Ground-state bootstrap of a Kerr oscillator with two-photon driving

A bosonic mode a has, with no cut-off on the number of quanta,
  H = 0.25a†³a³ + 0.5a†²a² − 0.5(a†² + a²) + 0.1(a†³a + a†a³).
Bound its lowest eigenvalue E₀ on both sides.

Bounds, including derived ones, are rounded outwards (lower ones down, upper ones up). Widths and growth factors come from the printed numbers, and keep two significant digits.

Means are taken in a ground state, averaged over a → −a and complex conjugation, so they are real. The equation of motion is
  [a, H] = 0.75a†²a³ + 0.3a†²a + a†a² + 0.1a³ − a†
For y(m, n) = ⟨a†ᵐaⁿ⟩, stationarity is the recursion
  0.75(m − n) y(m + 2, n + 2) + 0.1(m − 3n) y(m + 2, n) + 0.25(m − n)(3m + 3n + 1) y(m + 1, n + 1) + 0.1(3m − n) y(m, n + 2) − 0.1n(3n − 13) y(m + 1, n − 1) + 0.25(m − n)(m² + mn + n² − m − n) y(m, n) + 0.1m(3m − 13) y(m − 1, n + 1) − 0.1n(n − 7)(n − 1) y(m, n − 2) + 0.1m(m − 7)(m − 1) y(m − 2, n) = 0
Some of its first cases, as ⟨[O, H]⟩ = 0, are
  O = a²: 1.5⟨a†²a⁴⟩ + 0.2⟨a⁴⟩ + 3.5⟨a†a³⟩ + 0.6⟨a†²a²⟩ + ⟨a²⟩ − 1.4⟨a†a⟩ − 1 = 0
  O = a†a³: 1.5⟨a†³a⁵⟩ + 6.5⟨a†²a⁴⟩ + 0.8⟨a†³a³⟩ + ⟨a⁴⟩ + 4.5⟨a†a³⟩ − 1.2⟨a†²a²⟩ − 2.4⟨a†a⟩ = 0
  O = a⁴: 3⟨a†²a⁶⟩ + 0.4⟨a⁶⟩ + 13⟨a†a⁵⟩ + 1.2⟨a†²a⁴⟩ + 12⟨a⁴⟩ − 0.4⟨a†a³⟩ − 3.6⟨a²⟩ = 0
  O = a†a⁵: 3⟨a†³a⁷⟩ + 0.2⟨a†a⁷⟩ + 19⟨a†²a⁶⟩ + 1.4⟨a†³a⁵⟩ + ⟨a⁶⟩ + 25⟨a†a⁵⟩ + ⟨a†²a⁴⟩ − 4⟨a†a³⟩ = 0
No operator lowers the ground energy, so ⟨O†[H, O]⟩ ≥ 0:
  O = a: −0.75⟨a†³a³⟩ − 0.4⟨a†a³⟩ − ⟨a†²a²⟩ + ⟨a²⟩ ≥ 0
  O = a†: 0.75⟨a†³a³⟩ + 0.4⟨a†a³⟩ + 3.25⟨a†²a²⟩ − 0.4⟨a²⟩ + 2⟨a†a⟩ ≥ 0
  O = a†a: −0.4⟨a†a³⟩ + 2⟨a²⟩ ≥ 0
  O = a²: −1.5⟨a†⁴a⁴⟩ − 0.8⟨a†²a⁴⟩ − 3.5⟨a†³a³⟩ + 1.4⟨a†a³⟩ − ⟨a†²a²⟩ + ⟨a²⟩ ≥ 0
  O = a†²: 1.5⟨a†⁴a⁴⟩ + 0.8⟨a†²a⁴⟩ + 15.5⟨a†³a³⟩ + 2.6⟨a†a³⟩ + 40⟨a†²a²⟩ − 0.2⟨a²⟩ + 25⟨a†a⟩ + 2 ≥ 0

For a short certificate, H equals −0.387 + Σ v†Gv, where the positive pivots of G's Gaussian elimination show that it is a sum of squares:
  v = (a², a†a, 1), G = [0.577218, 0.13684, −0.44539; 0.13684, 0.03259, −0.105644; −0.44539, −0.105644, 0.34485], pivots ≈ 0.58, 1.5×10⁻⁴, 0.0012
    v†Gv = 0.13684(a†³a + a†a³) + 0.609808a†²a² − 0.44539(a†² + a²) − 0.178698a†a + 0.34485
  v = (a†a², a†²a, a, a†), G = [0.244416, 0, −0.1753, −0.05369; 0, 0.005584, 0.01685, −0.01298; −0.1753, 0.01685, 0.1773, −0.00092; −0.05369, −0.01298, −0.00092, 0.04215], pivots ≈ 0.24, 0.0056, 7.3×10⁻⁴, 9.1×10⁻⁵
    v†Gv = 0.25a†³a³ − 0.03684(a†³a + a†a³) − 0.109808a†²a² − 0.05461(a†² + a²) + 0.178698a†a + 0.04215
So E₀ ≥ −0.387.

By themselves, squares O†O with O above degree 3 add nothing, since their leading terms can't cancel. They count in the rows that impose both ⟨O†O⟩ ≥ 0 and ⟨O†[H, O]⟩ ≥ 0. The table has the least and greatest ⟨H⟩ that the constraints allow, for all O up to a degree, from exactly checked semidefinite duals. The width between them is relative to 0.0885, the best upper bound's gain over the best coherent state, whose energy is about −0.2967.

constraints | free moments | lower | upper | width | seconds
squares only | 9 | −0.3852238 | none | — | 0.02
both, degree 3 | 11 | −0.3852238 | −0.2923 | 1.0 | 0.04
both, degree 4 | 14 | −0.3852170043 | −0.3289 | 0.64 | 0.06
both, degree 5 | 17 | −0.3852170042 | −0.3852170041 | 1.1×10⁻⁹ | 0.1

A trial state with 70 oscillator states gives E₀ ≤ −0.3852170041. With constraints left out at degree 4, each bound's distance from the opposite end of the best interval, [−0.3852170042, −0.3852170041], grows by the factor in brackets:

restriction | lower | upper
O above degree 3 only annihilates | −0.3852237 (×33000) | −0.2941 (×1.6)
O above degree 3 has at most one creation operator | −0.3852237 (×33000) | −0.3257 (×1.1)
⟨O†[H, O]⟩ ≥ 0 only to degree 3, stationarity kept | −0.3852237 (×33000) | −0.3260 (×1.1)
⟨O†O⟩ only to degree 3 | −0.3852237 (×33000) | −0.3201 (×1.2)

With ⟨H⟩ at most the trial state's energy, the constraints bound other means, beside uncertified values.

mean of | certified at degree 4 | an optimum with squares only
a†a | [0.46342, 0.46344] | 0.46
a†²a² | [0.47631, 0.47632] | 0.48
a†² + a² | [1.31942, 1.31943] | 1.32

The best coherent state, rounded to a = 0.7, gives E₀ ≤ −0.2925. On the Fock states |0⟩, |2⟩, |4⟩,
  H = [0, −0.5√2, 0; −0.5√2, 1, −0.6√3; 0, −0.6√3, 12],
and the vector (1, 0.54, 0.05) gives E₀ ≤ −0.38497. The ratio ⟨a†²a²⟩/⟨a†a⟩² is in [2.2176, 2.2180], so the quanta are bunched. The variance of i(a† − a) is in [0.6074, 0.6075], below the vacuum's 1.